Rotating before bounding: six Pauli strings on four qubits

Each site has a spin ½ with Pauli matrices X, Y, Z, and a string is a product of these. Enclose the lowest eigenvalue E₀ of
  (a) H = −X₂ + 2X₃ + 2Z₃ − Z₄ − Z₁X₃ − Z₂Z₃Z₄
  (b) H = −X₂ − X₃ − Z₃ + Z₄ + Z₁X₃ − Z₂Z₃Z₄
  (c) H = −2X₂ − X₃ − Z₃ − 2Z₄ − Z₁X₃ − 2Z₂Z₃Z₄

Bounds, including intermediate ones, are rounded outwards (lower ones down, upper ones up). Percentages come from the rounded numbers as printed.

(a) A sum Σ aP of mutually anticommuting strings squares to Σ a², so it is at least −√(Σ a²). Splitting the terms into such groups,
  2X₃ + 2Z₃ ≥ −√(4 + 4) = −2√2
  −Z₁X₃ − Z₂Z₃Z₄ ≥ −√(1 + 1) = −√2
  −X₂ − Z₄ ≥ −2 (term by term)
and E₀ ≥ −2 − 3√2 ≥ −6.2427.

A unitary U = exp(iθG/2) keeps the spectrum but changes this bound, so G and θ can be chosen to improve it. A string P that anticommutes with G becomes U†PU = cP + i·sPG, where c = cos θ and s = sin θ. G = Z₁Y₃ with c = 0.96, s = 0.28 sends
  2X₃ → 1.92X₃ − 0.56Z₁Z₃, 2Z₃ → 1.92Z₃ + 0.56Z₁X₃, −Z₁X₃ → −0.96Z₁X₃ + 0.28Z₃, −Z₂Z₃Z₄ → −0.96Z₂Z₃Z₄ − 0.28Z₁Z₂X₃Z₄
and gives H′ = −X₂ + 1.92X₃ − 0.56Z₁Z₃ + 2.2Z₃ − 0.4Z₁X₃ − Z₄ − 0.96Z₂Z₃Z₄ − 0.28Z₁Z₂X₃Z₄.

Grouping again,
  −X₂ − 0.28Z₁Z₂X₃Z₄ − 0.96Z₂Z₃Z₄ ≥ −1.415
  1.92X₃ + 2.2Z₃ ≥ −2.92
  −0.4Z₁X₃ − 0.56Z₁Z₃ ≥ −0.689
  −Z₄ ≥ −1
so E₀ ≥ −6.024.

For an upper bound, use the original H and take these blocks side by side (unnormalized, with Z = 1 on ↑):
  |↓⟩ on site 1, with ⟨Z₁⟩ = −1
  2|↑↑↑⟩ − 3|↑↓↑⟩ + 2|↓↑↑⟩ − 5|↓↓↑⟩ on sites 2, 3 and 4, with ⟨X₂⟩ = 19/21, ⟨X₃⟩ = −16/21, ⟨Z₃⟩ = −13/21, ⟨Z₄⟩ = 1, ⟨Z₂Z₃Z₄⟩ = 8/21
A term's mean is the product of its parts' means in the blocks. This gives ⟨H⟩ = −19/21 + 2·(−16/21) + 2·(−13/21) − 1 − (−1)·(−16/21) − 8/21 = −122/21 ≤ −5.8095.

Hence −6.024 ≤ E₀ ≤ −5.8095, a gap of 3.7% of the trial energy's depth below the spectrum's mean (at 0). Numerically (uncertified) E₀ ≈ −5.8214, so the lower bound has 94% of the slack.

(b) Grouping the terms,
  −X₃ − Z₃ ≥ −√(1 + 1) = −√2
  Z₁X₃ − Z₂Z₃Z₄ ≥ −√(1 + 1) = −√2
  −X₂ + Z₄ ≥ −2 (term by term)
and E₀ ≥ −2 − 2√2 ≥ −4.8285.

G = Z₂Y₃Z₄ with c = 0.6, s = 0.8 sends
  −X₂ → −0.6X₂ − 0.8Y₂Y₃Z₄, −X₃ → −0.6X₃ + 0.8Z₂Z₃Z₄, −Z₃ → −0.6Z₃ − 0.8Z₂X₃Z₄, Z₁X₃ → 0.6Z₁X₃ − 0.8Z₁Z₂Z₃Z₄, −Z₂Z₃Z₄ → −0.6Z₂Z₃Z₄ − 0.8X₃
and gives H′ = −0.6X₂ − 0.8Y₂Y₃Z₄ − 1.4X₃ + 0.2Z₂Z₃Z₄ − 0.6Z₃ − 0.8Z₂X₃Z₄ + Z₄ + 0.6Z₁X₃ − 0.8Z₁Z₂Z₃Z₄.

Grouping again,
  −0.6X₂ − 0.8Z₂X₃Z₄ − 0.8Z₁Z₂Z₃Z₄ ≥ −1.281
  −1.4X₃ − 0.6Z₃ − 0.8Y₂Y₃Z₄ ≥ −1.721
  0.6Z₁X₃ + 0.2Z₂Z₃Z₄ ≥ −0.633
  Z₄ ≥ −1
so E₀ ≥ −4.635.

For an upper bound, use the original H and take these blocks side by side:
  |↓⟩ on site 1, with ⟨Z₁⟩ = −1
  4|↑↑↓⟩ + 3|↑↓↓⟩ + 7|↓↑↓⟩ + 3|↓↓↓⟩ on sites 2, 3 and 4, with ⟨X₂⟩ = 74/83, ⟨X₃⟩ = 66/83, ⟨Z₃⟩ = 47/83, ⟨Z₄⟩ = −1, ⟨Z₂Z₃Z₄⟩ = 33/83
This gives ⟨H⟩ = −74/83 − 66/83 − 47/83 − 1 + (−1)·(66/83) − 33/83 = −369/83 ≤ −4.4457.

Hence −4.635 ≤ E₀ ≤ −4.4457, a gap of 4.3% of the trial energy's depth below the spectrum's mean (at 0). Numerically E₀ ≈ −4.4495, so the lower bound has 98% of the slack.

(c) Grouping the terms,
  −2X₂ − 2Z₂Z₃Z₄ ≥ −√(4 + 4) = −2√2
  −Z₁X₃ − Z₃ ≥ −√(1 + 1) = −√2
  −X₃ − 2Z₄ ≥ −3 (term by term)
and E₀ ≥ −3 − 3√2 ≥ −7.2427.

G = Z₂Y₃Z₄ with c = 0.96, s = −0.28 sends
  −2X₂ → −1.92X₂ + 0.56Y₂Y₃Z₄, −X₃ → −0.96X₃ − 0.28Z₂Z₃Z₄, −Z₃ → −0.96Z₃ + 0.28Z₂X₃Z₄, −Z₁X₃ → −0.96Z₁X₃ − 0.28Z₁Z₂Z₃Z₄, −2Z₂Z₃Z₄ → −1.92Z₂Z₃Z₄ + 0.56X₃
and gives H′ = −1.92X₂ + 0.56Y₂Y₃Z₄ − 0.4X₃ − 2.2Z₂Z₃Z₄ − 0.96Z₃ + 0.28Z₂X₃Z₄ − 2Z₄ − 0.96Z₁X₃ − 0.28Z₁Z₂Z₃Z₄.

Grouping again,
  −1.92X₂ + 0.28Z₂X₃Z₄ − 2.2Z₂Z₃Z₄ ≥ −2.934
  −0.4X₃ − 0.28Z₁Z₂Z₃Z₄ ≥ −0.489
  −0.96Z₁X₃ − 0.96Z₃ + 0.56Y₂Y₃Z₄ ≥ −1.469
  −2Z₄ ≥ −2
so E₀ ≥ −6.892.

For an upper bound, use the original H and take these blocks side by side:
  |↑⟩ on site 1, with ⟨Z₁⟩ = 1
  6|↑↑↑⟩ + 2|↑↓↑⟩ + 3|↓↑↑⟩ + 3|↓↓↑⟩ on sites 2, 3 and 4, with ⟨X₂⟩ = 24/29, ⟨X₃⟩ = 21/29, ⟨Z₃⟩ = ⟨Z₂Z₃Z₄⟩ = 16/29, ⟨Z₄⟩ = 1
This gives ⟨H⟩ = −2·(24/29) − 21/29 − 16/29 − 2 − 21/29 − 2·(16/29) = −196/29 ≤ −6.7586.

Hence −6.892 ≤ E₀ ≤ −6.7586, a gap of 2.0% of the trial energy's depth below the spectrum's mean (at 0). Numerically E₀ ≈ −6.7747, so the lower bound has 88% of the slack.